Conditions for an energy difference from 2-RDM bounds: 11 electrons in 8 orbitals of Cu(CO)N⁻

Cu(CO)N⁻, linear at the metal. It lies along z. Bond lengths in Å: C–O 1.15. We keep 11 electrons in 8 atom-centred combinations of ROHF/def2-SVP orbitals of the doublet, and freeze the other 40. They are 1 = py(C), 2 = py(O), 3 = px(C), 4 = px(O), 5 = sp(N), 6 = dyz(Cu), 7 = px(N), 8 = py(N).

H = Σ h_pq E_pq + ½ Σ (pq|rs)(E_pq E_rs − δ_qr E_ps), where E_pq = a_p†a_q + b_p†b_q, and a and b annihilate up and down electrons. Our bounds are for this finite model, defined by these rounded integrals, with h_pq = h_qp, (pq|rs) = (qp|rs) = (rs|pq) and all others zero. Repulsion integrals under 2 were replaced by their mean field. All energies are in millihartree.
h11 = −2826, h22 = −3385, h33 = −2949, h44 = −3414, h55 = −3405, h66 = −3566, h77 = −3216, h88 = −3322, h12 = −205, h16 = −11, h18 = 61, h26 = −5, h28 = −35, h34 = −133, h37 = 2, h47 = −5, h68 = 39
(11|11) = 494, (11|22) = 338, (11|33) = 494, (11|44) = 331, (11|55) = 154, (11|66) = 305, (11|77) = 174, (11|88) = 176, (22|22) = 768, (22|33) = 373, (22|44) = 713, (22|55) = 112, (22|66) = 187, (22|77) = 124, (22|88) = 125, (33|33) = 625, (33|44) = 386, (33|55) = 145, (33|66) = 303, (33|77) = 166, (33|88) = 166, (44|44) = 817, (44|55) = 110, (44|66) = 185, (44|77) = 122, (44|88) = 122, (55|55) = 756, (55|66) = 273, (55|77) = 575, (55|88) = 618, (66|66) = 1024, (66|77) = 330, (66|88) = 334, (77|77) = 604, (77|88) = 579, (88|88) = 688
(12|12) = 8, (13|13) = 26, (16|16) = 4, (18|18) = 4, (24|24) = 39, (34|34) = 7, (57|57) = 71, (58|58) = 79, (68|68) = 4, (78|78) = 31
(11|12) = 14, (11|16) = 11, (11|18) = −9, (11|26) = −4, (11|28) = −3, (11|34) = −3, (11|37) = −8, (11|68) = 5, (22|12) = 28, (22|16) = 3, (22|18) = −7, (22|26) = −2, (22|28) = 8, (22|34) = −8, (22|37) = −8, (22|47) = 4, (22|68) = 3, (33|12) = 20, (33|16) = 9, (33|18) = −12, (33|26) = −4, (33|28) = −2, (33|34) = −3, (33|37) = −13, (33|68) = 6, (44|12) = 26, (44|16) = 3, (44|18) = −7, (44|26) = −2, (44|28) = 7, (44|34) = −10, (44|37) = −8, (44|47) = 5, (44|68) = 3, (55|12) = −8, (55|16) = −9, (55|18) = −25, (55|26) = 4, (55|28) = 14, (55|34) = −3, (55|47) = 3, (55|68) = 7, (66|12) = −16, (66|16) = −30, (66|18) = 6, (66|26) = 11, (66|28) = −4, (66|34) = −14, (66|68) = 23, (77|12) = −9, (77|16) = −11, (77|18) = −18, (77|26) = 4, (77|28) = 10, (77|34) = −4, (77|47) = 2, (88|12) = −9, (88|16) = −12, (88|18) = −25, (88|26) = 5, (88|28) = 14, (88|34) = −4, (88|47) = 2
(12|18) = −2, (12|34) = 3, (13|23) = 2, (13|24) = 4, (15|58) = −7, (25|58) = 3, (56|58) = 5

Let Δ be the energy of the lowest singlet with 10 electrons less that of the lowest doublet with 11, which is an ionization energy within these orbitals. The difference of two lower bounds only estimates Δ. A rigorous window takes each lower bound against the other state's upper bound, so its width is the sum of the two gaps. Which conditions narrow it? The variational 2-RDM (two-electron reduced density matrix) lower bound, or bootstrap, is a semidefinite program. Its unknowns are the one- and two-body moments (expectation values), and it minimizes ⟨H⟩ under conditions that the true state meets. The moments that it finds, the minimizer, need not be those of any state. They can be taken real, and averaged over spin rotations and the changes of orbitals' signs that leave H unchanged. For an open shell, averaging over rotations makes the program smaller but the bound weaker. We start with the sum rules ⟨N⟩ = 11, ⟨E_pq N⟩ = 11⟨E_pq⟩ and ⟨S²⟩ = ¾ for the doublet, or ⟨N⟩ = 10, ⟨E_pq N⟩ = 10⟨E_pq⟩ and ⟨S²⟩ = 0 for the singlet, and with ⟨O†O⟩ ≥ 0 for every O that removes two electrons (the P condition), adds two (Q) or moves one (G). At each step we try further conditions, going on to larger ones, up to a limit, if none gains much. We shortlist them by their results, and from that list keep for both states the cheapest that narrows the window at least three quarters as much as the best. Where a cost differs between the states we give the larger.

For orbital 1, say, n1 = E11, m1 = 2 − n1, q1 = n1 − 1, S1 is its spin, and z1, s1 and d1 project on zero, single and double occupation. Numbers are computed in floating point unless they are called proved. Proved bounds are rounded outwards. Unproved energies and gains can be off by 1 in their last digit, as we round them so that they add up. Working uses the printed numbers, an expectation value given without working uses the unrounded moments, and a 0 may be a small number rounded.

The upper bounds come from trial states. Their main configurations are given as the number of electrons in each orbital, with their weights rounded down.
With 11 electrons, the lowest doublet eigenvector is at −20135.445, with 12112211 33.1%, 12022211 23.9%, 21022211 12.4%, 21112211 6.3%, 12112112 3.6%, 12202211 2.7%.
With 10 electrons, the lowest singlet eigenvector is at −20099.320, with 02112220 23.3%, 11022220 19.1%, 11112220 14.0%, 02022220 12.3%, 02202220 2.5%, 20022220 2.4%.
They put Δ at 36.125.

Step 1. P, Q and G leave gaps of 12.384 and 19.334. So the difference of the two lower bounds has an error of −6.950, and the window on Δ has width 31.718.

We look at the doublet. We show a few of the moments, rounded, in units of 10⁻³. We mostly pick ones that differ a lot from the trial state's, or that a test below depends on.
moment | meaning | trial state | minimizer
q7 | excess electrons in px(N) | −11 | 81
s7 | px(N) singly occupied | 988 | 898
q7q8 | excess electrons in px(N) times excess electrons in py(N) | −7 | −63
S1·S7 | spin correlation of py(C) and px(N) | −200 | −102
S3·S7 | spin correlation of px(C) and px(N) | −8 | −73
E12 | an electron from py(O) to py(C) | 430 | 478
E73 | an electron from px(C) to px(N) | 83 | 184
Against the trial state, the minimizer changes the terms of H that move no electrons by +5.26. Among the others, it saves most on moving an electron from py(O) to py(C) (−18.36), then an electron from px(C) to px(N) (−6.95).

To find the numbered tests, we scan thousands of simple inequalities at the minimizer, and pick a few that it breaks, favouring short ones with a large estimated gain.

(1) X = q7 + q8, the electrons in px(N) and py(N) less 2, takes integer values, so X² ≥ X.
⟨X⟩ = ⟨q7 + q8⟩ = 81 + 138 = 219
⟨X²⟩ = ⟨2 − s7 − s8 + 2 q7q8⟩ = 2000 − 898 − 783 + 2(−63) = 193
⟨½X(X − 1)⟩ = ½(193) − ½(219) = −13, which is impossible. The trial state gives 13.1. Mixing in 13/26.1 ≈ 50% of the trial state would repair it, so alone it can close at most that much of the gap.

We look at the singlet.
moment | meaning | trial state | minimizer
m7 | holes in px(N) | 228 | 529
n8 | electrons in py(N) | 272 | 468
m6n8 | holes in dyz(Cu) times electrons in py(N) | 97 | 204
m7n8 | holes in px(N) times electrons in py(N) | 373 | 600
E86 | an electron from dyz(Cu) to py(N) | −348 | −428
Against the trial state, the minimizer changes the terms of H that move no electrons by −45.21. Among the others, it saves most on moving an electron from dyz(Cu) to py(N) (−15.22), then an electron from py(C) to py(N) (−5.91).

(2) X = m5 + m6 + m7 − n8, or 6 less the electrons in sp(N), dyz(Cu), px(N) and py(N), takes integer values, so X² ≥ X.
⟨X⟩ = ⟨m5 + m6 + m7 − n8⟩ = 19 + 196 + 529 − 468 = 276
⟨X²⟩ = ⟨m5 + m6 + m7 + n8 + 2 z5 + 2 z6 + 2 z7 + 2 d8 + 2 m5m6 + 2 m5m7 − 2 m5n8 + 2 m6m7 − 2 m6n8 − 2 m7n8⟩ = 19 + 196 + 529 + 468 + 2(10) + 2(0) + 2(79) + 2(104) + 2(12) + 2(0) − 2(37) + 2(117) − 2(204) − 2(600) = 174
⟨½X(X − 1)⟩ = ½(174) − ½(276) = −51, which is impossible. The trial state gives 0.8.

(3) An odd number of electrons in sp(N), dyz(Cu) and py(N) leaves a net spin. With Y = m5 + m6 + 2 m7 − n8 − 1 and T = S5 + S6 + S8, Y + 2Tz is odd, so its square is at least 1, and averaging over rotations gives 3Y² + 4T² ≥ 3.
⟨Y²⟩ = ⟨1 − m5 − m6 + 3 n8 + 2 z5 + 2 z6 + 8 z7 + 2 d8 + 2 m5m6 + 4 m5m7 − 2 m5n8 + 4 m6m7 − 2 m6n8 − 4 m7n8⟩ = 1000 − 19 − 196 + 3(468) + 2(10) + 2(0) + 8(79) + 2(104) + 2(12) + 4(0) − 2(37) + 4(117) − 2(204) − 4(600) = 659
⟨T²⟩ = ⟨¾ s5 + ¾ s6 + ¾ s8 + 2 S5·S6 + 2 S5·S8 + 2 S6·S8⟩ = ¾(0) + ¾(196) + ¾(260) + 2(0) + 2(0) + 2(−112) = 118
⟨3Y² + 4T² − 3⟩ = 3(659) + 4(118) − 3000 = −551, which is impossible. The trial state gives 219. So alone it can close at most 551/770 ≈ 72% of the gap.

Erdahl's T2 condition is ⟨O†O + OO†⟩ ≥ 0 for any sum O of products of a creator followed by two annihilators. The three-body terms cancel. T2′ extends T2 by letting each of its two squares add its own single annihilators, on any of the same orbitals, to O. Braces limit O to some orbitals. Three sets in braces give the orbitals for each of O's three factors. We can ask that a few orbitals have a positive reduced density matrix, with only the electron numbers and spins that the other orbitals can complete. Its higher moments are new unknowns, shared with any other condition on those orbitals.
A condition's cost is its number of Lagrange multipliers: one for an equation or inequality, and r(r + 1)/2 for each spin block with r rows, which makes 6304 for P, Q and G. Its gain is the rise in the bound when we add it and solve again.
To search for good orbitals for a type of condition, we estimate the gains of many choices for one state, solve with up to three of the most promising, and list the best for that state. Other candidates may just take the orbitals of a numbered test. In all we solve with 15 conditions, and list 10.
condition | cost | doublet's gain | singlet's gain | error | width
(1) alone | 1 | 0.500 | 0.000 | −7.450 | 31.218
(3) alone | 1 | 0.000 | 0.955 | −5.995 | 30.763
(2) alone | 1 | 0.000 | 9.708 | +2.758 | 22.010
(1) for every choice of orbitals | 28 | 0.622 | 1.505 | −6.067 | 29.591
T2′ on {3,5} | 81 | 0.000 | 0.002 | −6.948 | 31.716
density matrix of {3,4,7} | 105 | 0.728 | 2.464 | −5.214 | 28.526
T2′ on {3,4,7}†{3,7}{4,7} | 423 | 0.174 | 1.030 | −6.094 | 30.514
T2 on {3,4,7} | 423 | 0.168 | 1.030 | −6.088 | 30.520
T2 on {7}†{1,3,6,8}{2,4,6,8} | 497 | 0.031 | 2.866 | −4.115 | 28.821
density matrix of {5,6,7,8} | 902 | 2.059 | 11.581 | +2.572 | 18.078
We keep the density matrix of {5,6,7,8}, and the gaps become 10.325 and 7.753.

Step 2. The doublet has the larger gap. The unit is now 10⁻⁴.
moment | meaning | trial state | minimizer
q7 | excess electrons in px(N) | −110 | 751
q3q7 | excess electrons in px(C) times excess electrons in px(N) | −33 | −534
S1·S7 | spin correlation of py(C) and px(N) | −2003 | −1084
S3·S7 | spin correlation of px(C) and px(N) | −75 | −663
E12 | an electron from py(O) to py(C) | 4298 | 4636

T1 is like T2, but for products of three annihilators. The negative eigenvalues of the whole T1 matrix, over spin orbitals, add up to −4524 in those units, with most weight on products of the orbitals 347 (14%), 178 (13%), 348 (5%) and 128 (5%). Those of T2 add up to −13963, led by 8†78 (4%), 8†18 (3%), 3†37 (3%) and 3†18 (3%).

(4) X = q3 + q4 + q7, the electrons in px(C), px(O) and px(N) less 3, takes integer values, so X² ≥ X.
⟨X⟩ = ⟨q3 + q4 + q7⟩ = −3576 + 4332 + 751 = 1507
⟨X²⟩ = ⟨3 − s3 − s4 − s7 + 2 q3q4 + 2 q3q7 + 2 q4q7⟩ = 30000 − 5432 − 5020 − 8977 + 2(−4455) + 2(−534) + 2(159) = 911
⟨½X(X − 1)⟩ = ½(911) − ½(1507) = −298, which is impossible. The trial state gives 5.2.

(5) An odd number of electrons in px(C), px(O) and px(N) leaves a net spin. With Y = q3 + q4 + q7 and T = S3 + S4 + S7, Y + 2Tz is odd, so 3Y² + 4T² ≥ 3.
⟨Y²⟩ = ⟨3 − s3 − s4 − s7 + 2 q3q4 + 2 q3q7 + 2 q4q7⟩ = 30000 − 5432 − 5020 − 8977 + 2(−4455) + 2(−534) + 2(159) = 911
⟨T²⟩ = ⟨¾ s3 + ¾ s4 + ¾ s7 + 2 S3·S4 + 2 S3·S7 + 2 S4·S7⟩ = ¾(5432) + ¾(5020) + ¾(8977) + 2(−3590) + 2(−663) + 2(43) ≈ 6152
⟨3Y² + 4T² − 3⟩ = 3(911) + 4(6152) − 30000 = −2659, which is impossible. The trial state gives 91.

We solve with 12 conditions, and list 7.
condition | cost | doublet's gain | singlet's gain | error | width
(4) alone | 1 | 0.427 | 0.000 | +2.145 | 17.651
density matrix of {3,4,7} | 105 | 0.770 | 0.193 | +1.995 | 17.115
T2 on {3,4,7} | 423 | 0.110 | 0.041 | +2.503 | 17.927
T2 on {1,2,6,8}†{3,7}{4,7} | 484 | 0.956 | 0.528 | +2.144 | 16.594
T1 on {3,4}{3,7}{1,4,6,7,8} | 490 | 0.628 | 0.543 | +2.487 | 16.907
density matrix of {3,4,7,8} | 902 | 2.471 | 1.032 | +1.133 | 14.575
T2′ on {1,2,3,6,8}†{1,4}{3,7} | 1695 | 0.385 | 0.384 | +2.571 | 17.309
We keep the density matrix of {3,4,7,8}, and the gaps become 7.854 and 6.721.

Step 3. The doublet has the larger gap.
moment | meaning | trial state | minimizer
q7 | excess electrons in px(N) | −110 | 711
s7 | px(N) singly occupied | 9884 | 9024
S1·S7 | spin correlation of py(C) and px(N) | −2003 | −1300
E12 | an electron from py(O) to py(C) | 4298 | 4580
E73 | an electron from px(C) to px(N) | 825 | 1521

We solve with 10 conditions, and list 5.
condition | cost | doublet's gain | singlet's gain | error | width
T2 on {1,2,6,8}†{7}{1,6,8} | 378 | 0.509 | 0.069 | +0.693 | 13.997
T2 on {1,3,4} | 423 | 0.002 | 0.000 | +1.131 | 14.573
T2 on {1,2,6} | 423 | 0.000 | 0.046 | +1.179 | 14.529
T1 on {3,7}{1,2,4}{1,2,6,7,8} | 1456 | 2.727 | 0.196 | −1.398 | 11.652
T2′ on {1,2,3,6,7,8}†{1,7}{1,8} | 1656 | 0.883 | 0.000 | +0.250 | 13.692
We keep T1 on {3,7}{1,2,4}{1,2,6,7,8}, and the gaps become 5.127 and 6.525. The window is narrower, but the two errors cancel less well than before.

Step 4. The singlet has the larger gap.
moment | meaning | trial state | minimizer
m7 | holes in px(N) | 2277 | 2930
n8 | electrons in py(N) | 2715 | 3317
S7·S8 | spin correlation of px(N) and py(N) | 8 | −85
E16 | an electron from dyz(Cu) to py(C) | 2614 | 2796
E86 | an electron from dyz(Cu) to py(N) | −3480 | −3642

Doublet or quartet limits O to that spin.
We solve with 21 conditions, and list 11. From a long list like this one we also drop some at random, but never the best of all for that state.
condition | cost | doublet's gain | singlet's gain | error | width
T2 on {3,4}†{3,4}{1,2,6} | 378 | 0.006 | 0.051 | −1.353 | 11.595
T2 on {1,2,6} | 423 | 0.000 | 0.039 | −1.359 | 11.613
T2′ on {1,2,6} | 606 | 0.000 | 0.049 | −1.349 | 11.603
T2′ on {1,2,6,8}†{1,8}{1,2,6} | 1588 | 0.224 | 0.723 | −0.899 | 10.705
T2′ on {1,2,6,8}†{1,6}{2,6,8} | 1588 | 0.151 | 0.785 | −0.764 | 10.716
T1 on {1,2,3,4,6,8} | 2695 | 0.671 | 0.939 | −1.130 | 10.042
T2′ on {1,2,6,8} | 2928 | 0.387 | 1.124 | −0.661 | 10.141
T1 on {1,2,3,4,6,7,8} | 6958 | 1.401 | 1.700 | −1.099 | 8.551
quartet T2 on {1,2,3,4,6,7}†{1,3,4,6,7,8}{2,3,4,6,7,8} | 8001 | 0.426 | 1.850 | +0.026 | 9.376
T2 on {1,2,4,6,8} | 9150 | 0.375 | 1.105 | −0.668 | 10.172
T2′ on {1,2,3,4,6} | 10455 | 1.104 | 2.003 | −0.499 | 8.545
We keep T1 on {1,2,3,4,6,7,8}, and the gaps become 3.726 and 4.825.

Step 5. The singlet has the larger gap.
moment | meaning | trial state | minimizer
m7 | holes in px(N) | 2277 | 2783
n8 | electrons in py(N) | 2715 | 3175
S7·S8 | spin correlation of px(N) and py(N) | 8 | −92
E81 | an electron from py(C) to py(N) | −59 | 289
E86 | an electron from dyz(Cu) to py(N) | −3480 | −3634

We solve with 8 conditions, and list 5.
condition | cost | doublet's gain | singlet's gain | error | width
density matrix of {1,2,3,4} | 902 | 0.695 | 1.129 | −0.665 | 6.727
density matrix of {1,2,6,8} | 902 | 0.514 | 1.155 | −0.458 | 6.882
T2 on {1,2,6,8}†{2,8}{1,6,8} | 1200 | 0.027 | 0.226 | −0.900 | 8.298
T1 on {1,5,6,7}{1,2,5,6,8}{2,5,6,7,8} | 2556 | 0.000 | 0.022 | −1.077 | 8.529
T2′ on {1,2,6,8}†{1,6,8}{1,2,6,8} | 2646 | 0.148 | 0.516 | −0.731 | 7.887
We keep the density matrix of {1,2,3,4}, and the gaps become 3.031 and 3.696.

Step 6. The singlet has the larger gap.
moment | meaning | trial state | minimizer
m7 | holes in px(N) | 2277 | 2658
n8 | electrons in py(N) | 2715 | 3086
S7·S8 | spin correlation of px(N) and py(N) | 8 | −96
E81 | an electron from py(C) to py(N) | −59 | 286
E86 | an electron from dyz(Cu) to py(N) | −3480 | −3621

We solve with 6 conditions, and list 4.
condition | cost | doublet's gain | singlet's gain | error | width
density matrix of {1,2,6,8} | 902 | 0.556 | 1.008 | −0.213 | 5.163
T2 on {1,2,6,8}†{1,2,6}{1,6,8} | 1896 | 0.044 | 0.168 | −0.541 | 6.515
T1 on {1,2,5,6,7,8} | 2695 | 0.000 | 0.012 | −0.653 | 6.715
T2 on {1,2,5,6,8} | 9150 | 0.069 | 0.296 | −0.438 | 6.362
We keep the density matrix of {1,2,6,8}, and the gaps become 2.475 and 2.688.

For comparison, P, Q and G would leave 6.097 and 8.629 with all of T1 at a cost of 15792, or 2.592 and 2.332 with all of T2′ at a cost of 164856.

For the member of the multiplet with Sz = S, which S₊ annihilates, instead of the average over rotations, P, Q and G alone would cost 18200 and leave an energy gap of 5.335 for the doublet.

For the conditions that we kept, the Lagrange multipliers write H as a constant plus terms with nonnegative expectation values (a sum-of-squares certificate, too long to print). Rounding them and the trial states, checking in exact arithmetic and rounding the result outwards proves −20137.921 ≤ E(doublet) ≤ −20135.445 and −20102.009 ≤ E(singlet) ≤ −20099.320.
So 33.436 ≤ Δ ≤ 38.601.